First hole band in a continuum model of twisted bilayer MoSe₂ at 2°

Take a moiré period of 9.4 nm and a mass of 0.6 mₑ, rounded so that a wave p = (h, j), in reciprocal vectors 60° apart, costs 38|p|² = 38(h² + hj + j²) meV. Summing over g = (1, 0), (−1, 1), (0, −1), and with illustrative couplings, one valley's holes see −22 Σ cos(g·r + 50°) in layer 1 and −22 Σ cos(g·r − 50°) in layer 2. Tunnelling out of layer 2 multiplies by −13 Σ exp(iq·r), over q = (−1/3, −1/3), (2/3, −1/3), (−1/3, 2/3). Bloch vector k has p = k + G + K in layer 1 and k + G − K in layer 2, with K = (1/3, 1/3). G is any reciprocal vector. With bands E₁(k) ≤ E₂(k) ≤ …, bound the first one's width W and the gap Δ = min E₂ − max E₁, and test whether the band is topological.

Bounds not marked as approximate are rounded outwards (lower ones down, upper ones up), scaled squared distances up and margins down. Percentages and bounds on W and Δ come from the printed numbers.

The potential is at least −42.5 and the tunnelling at most 39 in norm, so H ≥ 38|p|² − 81.5. Using that on the waves beyond a cutoff, in the Schur complement, gives a lower matrix to set against Ritz's. At Γ and ±K, combine each wave with its turns by 120°, which takes (1, 0) to (−1, 1), and by 240°, weighted by 1, ωᵐ and ω²ᵐ, with ω = exp(2πi/3). H conserves this rotation index m, and the waves with |p|² ≤ 1/3 give these small matrices:

k | m | layer: diagonal entry | size of coupling | lowest level ≤ | with more waves
Γ | 0 | 1: 38/3 − 22 cos 50° ≈ −1.4747; 2: 38/3 − 22 cos 50° ≈ −1.4747 | 26 | −27.474 | [−39.713, −39.712]
Γ | 1 | 1: 38/3 − 22 cos 170° ≈ 34.3324; 2: 38/3 − 22 cos 170° ≈ 34.3324 | 13 | 21.333 | [−5.763, −5.762]
Γ | 2 | 1: 38/3 − 22 cos 290° ≈ 5.1422; 2: 38/3 − 22 cos 290° ≈ 5.1422 | 13 | −7.857 | [−12.473, −12.472]
K | 0 | 1: 38/3 − 22 cos 50° ≈ −1.475; 2: 0 | 13√3 | −23.266 | [−40.556, −40.555]
K | 1 | 1: 38/3 − 22 cos 290° ≈ 5.1422 | – | 5.143 | [−7.785, −7.784]
K | 2 | 1: 38/3 − 22 cos 170° ≈ 34.3324 | – | 34.333 | [−3.162, −3.161]

Inversion with the layers swapped gives −K the levels of K, with the same m. In the whole zone |k| ≤ 1/√3, and one lower matrix serves for all levels below −6 if the omitted waves lie higher:

waves | omitted waves at least | upper − lower for E₁ and E₂ at the corners
24 | 38(√(13/3) − 1/√3)² − 81.5 ≈ 4 | up to about 38
42 | 38(√(19/3) − 1/√3)² − 81.5 ≈ 61 | up to about 0.42
72 | 38(√(31/3) − 1/√3)² − 81.5 ≈ 183 | up to about 0.0039
108 | 38(√(49/3) − 1/√3)² − 81.5 ≈ 375 | up to about 2.5×10⁻⁵

The symmetry k → −k, the rotations and a mirror with complex conjugation leave 1/12 of the zone, a triangle with corners Γ = (0, 0), M = (1/2, 0) and K = (1/3, 1/3). Cut it into cells, and let μ ≤ E₁ be the lower matrix's least eigenvalue. For any point c, μ − 38|k − c|² is concave in k, so its least value at the corners bounds the whole cell. With rounded entries, four triangles give E₁ ≥ −41.318:

corners | μ there | c | 38 × squared distance to c | least difference
Γ, (1/4, 0), (1/6, 1/6) | −39.713, −40.102, −40.195 | (0.1, 0.09) | 1.030, 0.650, 0.587 | −40.782
(1/6, 1/6), (1/3, 1/12), K | −40.195, −40.377, −40.556 | (0.27, 0.25) | 0.997, 0.807, 0.617 | −41.192
(1/4, 0), M, (1/6, 1/6) | −40.102, −40.466, −40.195 | (0.35, 0.08) | 0.928, 0.643, 0.959 | −41.154
(1/3, 1/12), M, K | −40.377, −40.466, −40.556 | (0.41, 0.17) | 0.762, 0.825, 0.762 | −41.318

From above, freeze each cell's lowest state at its centre. Its energy is convex in k, so the corners prove E₁ ≤ −38.990:

corners | frozen state's energy there
Γ, (1/4, 0), (1/12, 1/12) | −38.990, −39.427, −39.761
(1/12, 1/12), (1/4, 0), (1/6, 1/6) | −39.582, −39.804, −39.917
(1/6, 1/6), M, K | −39.250, −39.409, −39.573
(1/4, 0), M, (1/6, 1/6) | −39.763, −39.459, −39.549

E₂ is bounded from below like E₁, after adding to the lower matrix a large multiple of the projector on the centre's lowest state, which has rank one. Conversely, E₁ ≤ −40.5559 at K, E₁ ≥ −39.7122 at Γ and E₂ ≤ −12.4725 at Γ, so Δ ≤ 27.2397 and W ≥ 0.8437. The slack is the distance to that, as a share of it. Now bisect the worst cell repeatedly, each half keeping its parent's bound if that is better. Here the corner values and distances aren't rounded.

triangles, at most | min E₁ ≥ | max E₁ ≤ | min E₂ ≥ | W ≤ | slack | time
4 | −41.304 | −38.990 | −12.833 | 2.314 | 174% | 0.3 s
16 | −40.680 | −39.686 | −12.473 | 0.994 | 18% | 1.2 s
64 | −40.5572 | −39.7121 | −12.4727 | 0.8451 | 0.17% | 3.1 s

So 0.8437 ≤ W ≤ 0.8451 and 27.2394 ≤ Δ ≤ 27.2397 meV. The band is isolated, with Δ/W ≥ 32, and has m = 0, 0 and 0 at Γ, K and −K. Up to sign, their sum is the Chern number modulo 3, so that is a multiple of 3, perhaps zero.

As the tunnelling varies from its 13 meV, these are the lowest state's m and the least margin by which it lies below the next:

tunnelling | Γ | K | −K
2 | 0, by 9.6 | 0, by 9.6 | 0, by 9.6
5 | 0, by 17 | 0, by 21 | 0, by 21
12 | 0, by 26 | 0, by 31 | 0, by 31
30 | 0, by 41 | 0, by 44 | 0, by 44